Free energy of the three-level solid-on-solid model on the hexagonal diamond lattice

The infinite hexagonal diamond lattice has sites A, B, C and D in each cell (x,y,z). The bonds are A–B, A–B(−1,0,0), A–B(0,−1,0), A–D(0,0,−1), B–C, C–D, C–D(1,0,0), C–D(0,1,0) and their translates, where a bare letter means cell 0. Each site has a height h = 0 to 2, with steps gᵢⱼ = |hᵢ − hⱼ|, and eᵢ is 1 at either wall (h = 0 or 2) and 0 between them. The Boltzmann weight has a factor (2/3)^gᵢⱼ for each bond and (2/3)^eᵢ for each site. Z sums these weights on a box of N sites with free boundaries. Bound p = lim (ln Z)/N, which is −βf per site.

Bounds are rounded outwards (lower ones down, upper ones up), and the gaps between them come from the printed numbers.

Give the states 0, 1, 2 independent probabilities (2/13, 9/13, 2/13) on every site. By Gibbs–Bogoliubov, p is at least any state's entropy plus its mean log weight, here 0.8305 + (176/169) ln(2/3) + (4/13) ln(2/3), so p ≥ 0.2834.

Order the sites by z, then y, then x, then letter, and write the weight as a product of one factor W per site, which depends on that site and on a few earlier ones, its shield. Summing over the last site turns its W into a number R(shield), and so on backwards, so each site multiplies Z by between min R and max R. Moving a positive factor from some sites in one W to their translates in another leaves p unchanged, and can make R more even. Each site is numbered 0, and its shield 1, 2, … is the first k of its list, but always includes those before the semicolon, with which it interacts.
A: B(−1,0,0), B(0,−1,0), D(0,0,−1); D(0,1,−1), B(1,−1,0), D(1,0,−1), C(−1,0,0), C(1,−1,0)
B: A; D(0,1,−1), B(1,−1,0), D(1,0,−1), C(−1,0,0), C(1,−1,0), C(0,−1,0), D(1,1,−1)
C: B; C(−1,0,0), C(1,−1,0), C(0,−1,0), C(2,−1,0), D(1,1,−1), D(1,−1,0), D(0,1,−1)
D: C, C(−1,0,0), C(0,−1,0); D(−1,0,0), D(1,−1,0), D(0,−1,0), C(1,−1,0), D(2,−1,0)
Shield states are listed up to reflecting the heights.

With nothing moved, only the sites that interact with site 0 matter.
A: W = (2/3)^(e₀ + g₀₁ + g₀₂ + g₀₃), so R(000) = 0.666667 + 0.296296 + 0.058528 ≈ 1.021, R(001) = R(010) = R(100) = 2×0.44444 + 0.08779 ≈ 0.9767, R(002) = R(020) = R(022) = 2×0.2963 + 0.1317 = 0.7243, R(011) = R(101) = R(110) = 0.296 + 0.667 + 0.132 = 1.095, R(012) = R(021) = R(102) = 2×0.19753 + 0.44444 = 0.8395, R(111) = 2×0.1975 + 1 = 1.395.
B: W = (2/3)^(e₀ + g₀₁), so R(0) = 2×2/3 + 8/27 = 44/27, R(1) = 2×4/9 + 1 = 17/9.
C: W = (2/3)^(e₀ + g₀₁), so R(0) = 2×2/3 + 8/27 = 44/27, R(1) = 2×4/9 + 1 = 17/9.
D: W = (2/3)^(e₀ + g₀₁ + g₀₂ + g₀₃), so R(000) = 0.666667 + 0.296296 + 0.058528 ≈ 1.021, R(001) = R(010) = R(100) = 2×0.44444 + 0.08779 ≈ 0.9767, R(002) = R(020) = R(022) = 2×0.2963 + 0.1317 = 0.7243, R(011) = R(101) = R(110) = 0.296 + 0.667 + 0.132 = 1.095, R(012) = R(021) = R(102) = 2×0.19753 + 0.44444 = 0.8395, R(111) = 2×0.1975 + 1 = 1.395.
Hence, rounding outwards, 0.7242 × 44/27 × 44/27 × 0.7242 ≤ e^(4p) ≤ 1.396 × 17/9 × 17/9 × 1.396, and 0.082 ≤ p ≤ 0.485.

At k = 1, move factors from 2 of A to 0 of B; 3 of A to 0 of D; 1 of B to 0 of A; 1 of C to 0 of B; 1 of D to 0 of C and 2 of D to 0 of C.
A: W = (2/3)^(e₀ + g₀₁ + g₀₂ + g₀₃) · (6/5)^(−e₀ + e₂ + e₃), so R(000) = 1.297, R(001) = R(010) = 1.066, R(002) = R(020) = R(022) = 0.9402, R(011) = 1.023, R(012) = R(021) = 2×0.19753 + 0.53333 ≈ 0.9284, R(100) = 1.279, R(101) = R(110) = 1.228, R(102) = 1.114, R(111) = 2×0.1646 + 1 ≈ 1.329.
B: W = (2/3)^(e₀ + g₀₁) · (5/6)^(2e₀ − e₁), so R(0) = 5/9 + 4/5 + 20/81 = 649/405, R(1) = 2×25/81 + 1 = 131/81.
C: W = (2/3)^(e₀ + g₀₁) · (6/5)^(−2e₀ + e₁), so R(0) = 5/9 + 4/5 + 20/81 = 649/405, R(1) = 2×25/81 + 1 = 131/81.
D: W = (2/3)^(e₀ + g₀₁ + g₀₂ + g₀₃) · (5/6)^(e₀ − e₁ − e₂), so R(000) = 1.297, R(001) = 1.279, R(002) = R(020) = R(022) = 0.9402, R(010) = R(100) = 1.066, R(011) = R(101) = 1.228, R(012) = R(102) = 2×0.19753 + 0.53333 ≈ 0.9284, R(021) = 1.114, R(110) = 1.023, R(111) = 2×0.1646 + 1 ≈ 1.329.
Hence, rounding outwards, 0.9283 × 649/405 × 649/405 × 0.9283 ≤ e^(4p) ≤ 1.330 × 131/81 × 131/81 × 1.330, and 0.198 ≤ p ≤ 0.383.

Next, arbitrary moved factors are optimized for each side separately, the lower one by a local search. The upper bound is then the Markov entropy decomposition, which replaces the entropy per site by that of a site given its shield. Gaps are relative to Δ = p − 0.1075, the gain over uniformly random states, which is 0.205 at the midpoint of the best bounds.
k | shield states | p ≥ | p ≤ | gap/Δ | time
1 | 32 | 0.298 | 0.376 | 38% | 0.2 s
2 | 38 | 0.301 | 0.339 | 19% | 0.2 s
3 | 56 | 0.303 | 0.339 | 18% | 0.3 s
4 | 164 | 0.3092 | 0.3176 | 4.1% | 0.3 s
5 | 488 | 0.3097 | 0.3160 | 3.1% | 0.5 s
6 | 1,460 | 0.3105 | 0.3145 | 2.0% | 2 s
7 | 4,376 | 0.3111 | 0.3132 | 1.0% | 6 s
8 | 13,124 | 0.3112 | 0.3130 | 0.88% | 26 s

The Bethe approximation, 0.3118, is not excluded by the bounds. At k = 5, the upper bound is 0.485 with nothing moved, 0.3755 with one-site factors, 0.3171 with pairs and 0.3160 with triples, as with all factors.

The local distribution that attains the k = 8 upper bound has, uncertified, ⟨gᵢⱼ⟩ = 0.490 and ⟨eᵢ⟩ = 0.352, against 0.521 and 0.308 in the product state. With the weight (2/3)^(eᵢ) changed to w^(eᵢ), w = 20/33 gives p ≤ 0.2811 and w = 11/15 gives p ≤ 0.3483. As p is convex in ln w, with slope ⟨eᵢ⟩, chords to p ≥ 0.3112 prove 0.315 ≤ ⟨eᵢ⟩ ≤ 0.390, averaged over sites.